Entropy of a sixteen-vertex model on the square lattice

Each edge of the infinite square lattice is empty (0) or carries a bond (1). A vertex has Boltzmann weight 1 with no bond, one bond or three bonds; and is otherwise forbidden. Bound κ = lim Z^(1/N), where Z sums these weights on a rectangle of N vertices, with the outgoing edges free. The entropy per vertex is ln κ.

Bounds are rounded outwards (lower ones down, upper ones up). Gaps and percentages come from the printed numbers.

Let λₙ and μₙ be the growth factors of Z per row on an open strip and on a cylinder, with rows of n vertices. Building Z column by column instead uses a matrix S that is symmetric, because the weights are mirror symmetric. Rayleigh's principle for S, with half of a strip as trial vector, gives κ^(n−m) ≥ λₙ/λₘ for even m < n, and tr Sⁿ gives κⁿ ≤ μₙ for even n (Calkin–Wilf).

Each growth factor is the top eigenvalue of a transfer matrix T, in which a row stands for the n edges that lead to the next. Rows equivalent under spatial symmetry form one class. Entry (i, j) sums the weights of all rows of class j that can follow one of class i. Rows that are forbidden, or that nothing can follow, are left out.

With no vertices a row is one free edge, so λ₀ = 2.
Strip of 1, on 0, 1: T = [3 2; 2 2], so λ₁ = (5 + √17)/2 ≈ 4.5616.
Strip of 2, on 00, 01, 11: T = [5 6 2; 3 5 2; 2 4 2] has the characteristic factor x³ − 12x² + 15x − 2, so λ₂ ≈ 10.603.
Cylinder of 2, joined both ways round, on 00, 01, 11: T = [3 2 2; 1 4 0; 2 0 2] has the characteristic factor x³ − 9x² + 20x − 4, so μ₂ ≈ 5.4893.
Strip of 3, on 000, 001, 010, 011, 101, 111: T = [8 10 5 6 3 2; 5 8 3 5 3 2; 5 6 4 6 2 2; 3 5 3 5 2 2; 3 6 2 4 3 2; 2 4 2 4 2 2] maps (42, 31, 30, 23, 23, 18) to (1039, 768, 736, 568, 569, 442), so 736/30 ≤ λ₃ ≤ 768/31. Numerically, λ₃ ≈ 24.705.
Cylinder of 3, on 000, 001, 011, 111: T = [4 9 3 2; 3 4 6 0; 1 6 1 2; 2 0 6 0] maps (27, 19, 14, 11) to (343, 241, 177, 138), so 138/11 ≤ μ₃ ≤ 343/27. Numerically, μ₃ ≈ 12.674.
Strip of 4, on 0000, 0001, 0010, 0011, 0101, 0110, 0111, 1001, 1011, 1111: T = [13 16 16 10 10 5 6 5 6 2; 8 13 10 8 8 3 5 5 6 2; 8 10 12 8 7 4 6 3 5 2; 5 8 8 7 6 3 5 3 5 2; 5 8 7 6 6 3 5 3 5 2; 5 6 8 6 6 5 6 2 4 2; 3 5 6 5 5 3 5 2 4 2; 5 10 6 6 6 2 4 5 6 2; 3 6 5 5 5 2 4 3 5 2; 2 4 4 4 4 2 4 2 4 2] maps (44, 33, 31, 24, 23, 23, 18, 24, 18, 14) to (2545, 1882, 1797, 1387, 1332, 1319, 1025, 1392, 1028, 798), so 1025/18 ≤ λ₄ ≤ 1392/24. Numerically, λ₄ ≈ 57.577.
Cylinder of 4, on 0000, 0001, 0011, 0101, 0111, 1111: T = [7 16 12 6 4 2; 4 13 6 3 8 0; 3 6 9 4 2 2; 3 6 8 4 2 2; 1 8 2 1 8 0; 2 0 8 4 0 2] maps (58, 41, 30, 29, 22, 17) to (1718, 1208, 884, 854, 651, 506), so 854/29 ≤ μ₄ ≤ 506/17. Numerically, μ₄ ≈ 29.512.
Cylinder of 6, on 000000, 000001, 000011, 000101, 000111, 001001, 001011, 001111, 010101, 010111, 011011, 011111, 111111: T = [18 66 42 42 24 21 48 18 8 18 9 6 2; 11 45 28 28 21 14 42 10 7 10 5 12 0; 7 28 24 22 14 11 26 15 4 14 7 4 2; 7 28 22 22 13 11 24 14 4 13 6 4 2; 4 21 14 13 16 6 30 6 5 6 3 12 0; 7 28 22 22 12 12 24 14 4 12 6 4 2; 4 21 13 12 15 6 28 6 4 6 3 12 0; 3 10 15 14 6 7 12 13 2 12 6 2 2; 4 21 12 12 15 6 24 6 4 6 3 12 0; 3 10 14 13 6 6 12 12 2 12 6 2 2; 3 10 14 12 6 6 12 12 2 12 7 2 2; 1 12 4 4 12 2 24 2 4 2 1 12 0; 2 0 12 12 0 6 0 12 0 12 6 0 2] maps (57, 40, 29, 28, 22, 28, 21, 16, 20, 15, 15, 12, 9) to (9127, 6428, 4694, 4526, 3463, 4517, 3322, 2538, 3209, 2437, 2424, 1890, 1446), so 3463/22 ≤ μ₆ ≤ 2437/15. Numerically, μ₆ ≈ 160.30.

Each eigenvalue lies between a Rayleigh quotient and the largest ratio (Tv)ᵢ/vᵢ of a positive vector (Collatz–Wielandt), and what follows uses those enclosures unrounded, or the exact values. The table takes the best m, and gives the least gap so far in ln κ over the entropy, Δ ≈ 0.846 per vertex.
n | m | κ ≥ | κ ≤ | gap/Δ | time
1 | 0 | 2.2807 | – | – | <0.01 s
2 | 0 | 2.3025 | 2.3430 | 2.1% | <0.01 s
3 | 2 | 2.3299 | – | 0.66% | <0.01 s
4 | 2 | 2.33028 | 2.33077 | 0.025% | <0.01 s
5 | 4 | 2.330697 | – | 0.0037% | <0.01 s
6 | 4 | 2.3307019 | 2.3307085 | 0.00033% | <0.01 s
7 | 6 | 2.33070783 | – | 3.4×10⁻⁵% | <0.01 s
8 | 6 | 2.3307079035 | 2.3307079933 | 4.6×10⁻⁶% | <0.01 s
9 | 8 | 2.3307079869 | – | 3.2×10⁻⁷% | <0.01 s

In ln κ, the row n = 4 lies 0.022% of Δ below the best lower bound and 0.0031% above the best upper one, whereas the naive λ₄^(1/4) = 2.755 lies 20% above the upper.

Altogether 2.3307079869 ≤ κ ≤ 2.3307079933, so 0.8461720784 ≤ ln κ ≤ 0.8461720813. Averaging each vertex weight independently, like Pauling, gives κ ≈ 4 × 9/16 = 2.2500, whose logarithm lies 4.2% of Δ below the lower bound.